Ground-state phase diagram of the hard-core lattice gas on the quartz net

The infinite quartz net has sites (1,0,0), (0,1,1), (1,1,2), repeated with periods (2,0,0), (0,2,0) and (0,0,3), with metric R² = 2x² + 2xy + 2y² + z². Each site has an occupation n = 0 or 1, and H = Σ V nᵢnⱼ − Σ μ nᵢ, counting each pair once, with couplings labelled by symmetry class. No two particles may form a pair of class 1 or 2.

class | R² | example | pairs per site
1 | 3 | (1,0,0) to (0,1,1) | 2
2 | 6 | (1,0,0) to (1,1,2) | 2
3 | 7 | (−1,0,0) to (0,1,1) | 2
4 | 8 | (1,0,0) to (1,2,0), ends share 1 class-1 neighbour | 2

Bound the ground-state energy per site, E₀, for all real V₃, V₄ and μ.

With spatial averages θ = ⟨n⟩ and P = ⟨nᵢnⱼ⟩, the energy per site is E = −μθ + 2V₃P₃ + 2V₄P₄. An inequality that holds in every state of a small cluster can be averaged over all the cluster's symmetry images. That makes it a linear constraint on these moments in any configuration, periodic or not. Below, a, b, c, … are the values on a cluster's sites, in order, and brackets give the classes of their pairs.

On the triangle a (1,0,0), b (1,2,0), c (0,1,1) [ac excluded; bc in class 3; ab in 4], the integer N = a−b+c has ⟨N⟩ = θ and ⟨N²⟩ = 3θ − 2P₃ − 2P₄, so N(N−1) ≥ 0 gives L₁ = θ − P₃ − P₄ ≥ 0.
On the 5-site cluster a (1,0,0), b (1,2,0), c (0,1,1), d (2,1,1), e (1,1,2) [ac, ae, bd, be, ce, de excluded; ad, bc in 3; ab, cd in 4], N = a+b+c+d+e has ⟨N⟩ = 5θ and ⟨N²⟩ = 5θ + 4P₃ + 4P₄, so (N−1)(N−2) ≥ 0 gives L₂ = 1 − 5θ + 2P₃ + 2P₄ ≥ 0.
On a (−1,1,−1), b (1,1,−1), c (−1,0,0), d (1,0,0), e (−1,2,0), f (1,2,0), g (2,−1,1), k (−2,1,1), l (0,1,1), m (2,1,1), o (−2,3,1), p (1,−1,2), r (−1,1,2), s (1,1,2), t (−1,3,2), add these lines, whose means follow the arrows:
  −2(c + f + g + o) − 5(a + b + r + s) − 8(d + e) − 10l → −54θ
  5(ad + be + cl + fl + gs + or) + 3(dm + ek) → 36P₃
  6de + 5(ab + ce + df + rs) + 3(kl + lm + ps + rt) + 2(gl + lo) → 42P₄
  3(dr + es) − 3(cp + ft) → 0, in a further class 6, with R² = 10
  2(af + bc + co + fg + gr + os) − 3(cg + fo + kp + mt) → 0, in a further class 7, with R² = 15
Over 522 allowed states the least sum is −10, so L₃ = 5 − 27θ + 18P₃ + 21P₄ ≥ 0.
On the sites of L₃, add:
  −2(c + f + g + o) − 5(a + b + r + s) − 8(d + e) − 10l → −54θ
  5(ad + be + cl + fl + gs + or) + 3(dm + ek + lp + lt) → 42P₃
  6de + 5(ab + ce + df + rs) + 3(ps + rt) + 2(gl + lo) → 36P₄
  3(dr + es) − 3(cp + ft) → 0, in class 6
  2(af + bc + co + fg + gr + os) − 3(cg + fo + kp + mt) → 0, in class 7
Over 522 allowed states the least sum is −10, so L₄ = 5 − 27θ + 21P₃ + 18P₄ ≥ 0.
On a cluster of 23 sites, optimized weights (not listed), checked on all 12,093 allowed states, give L₅ = 3 − 16θ + 10P₃ + 10P₄ ≥ 0.

These, with the obvious P₃ ≥ 0 and P₄ ≥ 0, enclose a polytope with 7 vertices. As E is linear, its least value at a vertex bounds E₀ from below.

vertex | k with Lₖ = 0 | θ | P₃ | P₄ | E
I | 1, 2 | 1/3 | 0 | 1/3 | (2V₄ − μ)/3
II | 1 | 0 | 0 | 0 | 0
III | 1, 2 | 1/3 | 1/3 | 0 | (2V₃ − μ)/3
IV | 2, 4, 5 | 2/9 | 0 | 1/18 | (V₄ − 2μ)/9
V | 2, 3, 5 | 2/9 | 1/18 | 0 | (V₃ − 2μ)/9
VI | 3, 4 | 5/27 | 0 | 0 | −5μ/27
VII | 3, 4, 5 | 17/84 | 1/84 | 1/84 | (2V₃ + 2V₄ − 17μ)/84

Periodic structures realize these:
I: particles only where y ≡ 0 mod 2 (3-site cell, space group C222).
II: the empty lattice.
III: particles only where x − y ≡ 0 mod 3 (9-site cell, space group P6₂22).
IV: particles only where 3x + 2y ≡ 1 mod 6 (9-site cell, space group P2).
V: particles only at (−1,0,0), (1,0,0), (4,−1,1), (4,3,1), (3,1,2), (1,3,2), with periods (0,0,3), (6,0,0), (0,6,0) (27-site cell, space group P3₂21).
VI: particles only at (1,0,0), (4,3,1), (−1,−1,2), (3,1,2), (1,3,2), with periods (0,0,3), (6,0,0), (0,6,0) (27-site cell, space group C222).

No structure was found for VII, so the bounds do not meet everywhere. At μ = 3, V₃ = 1, V₄ = 1, for example, VII and VI give −47/84 ≤ E₀ ≤ −5/9, a gap of 0.71% of the range of the realized vertices' energies, −5/9 to 0. A realized vertex is a ground state wherever no adjacent vertex (in brackets) is lower:
I: μ ≥ 2V₄ (II), V₃ ≥ V₄ (III), μ ≥ 5V₄ (IV).
II: 2V₄ ≥ μ (I), 2V₃ ≥ μ (III), μ ≤ 0 (VI).
III: V₄ ≥ V₃ (I), μ ≥ 2V₃ (II), μ ≥ 5V₃ (V).
IV: 5V₄ ≥ μ (I), V₃ ≥ V₄ (V), μ ≥ 3V₄ (VI), 6V₃ + 5μ ≥ 22V₄ (VII).
V: 5V₃ ≥ μ (III), V₄ ≥ V₃ (IV), μ ≥ 3V₃ (VI), 6V₄ + 5μ ≥ 22V₃ (VII).
VI: μ ≥ 0 (II), 3V₄ ≥ μ (IV), 3V₃ ≥ μ (V), 18V₃ + 18V₄ ≥ 13μ (VII).

The last table starts from the box in which each moment has its own range, and admits the Lₖ by cluster size. It counts the region's vertices and those that a structure realizes. The searches whose results were kept took 1 s, with candidate clusters and inequalities already listed.

inequalities | vertices | realized | relative volume
none | 8 | 1 | 271
up to 3 sites | 4 | 1 | 45.1
up to 5 sites | 4 | 3 | 1.002
up to 15 sites | 7 | 6 | 1.0002
up to 23 sites | 7 | 6 | 1.0000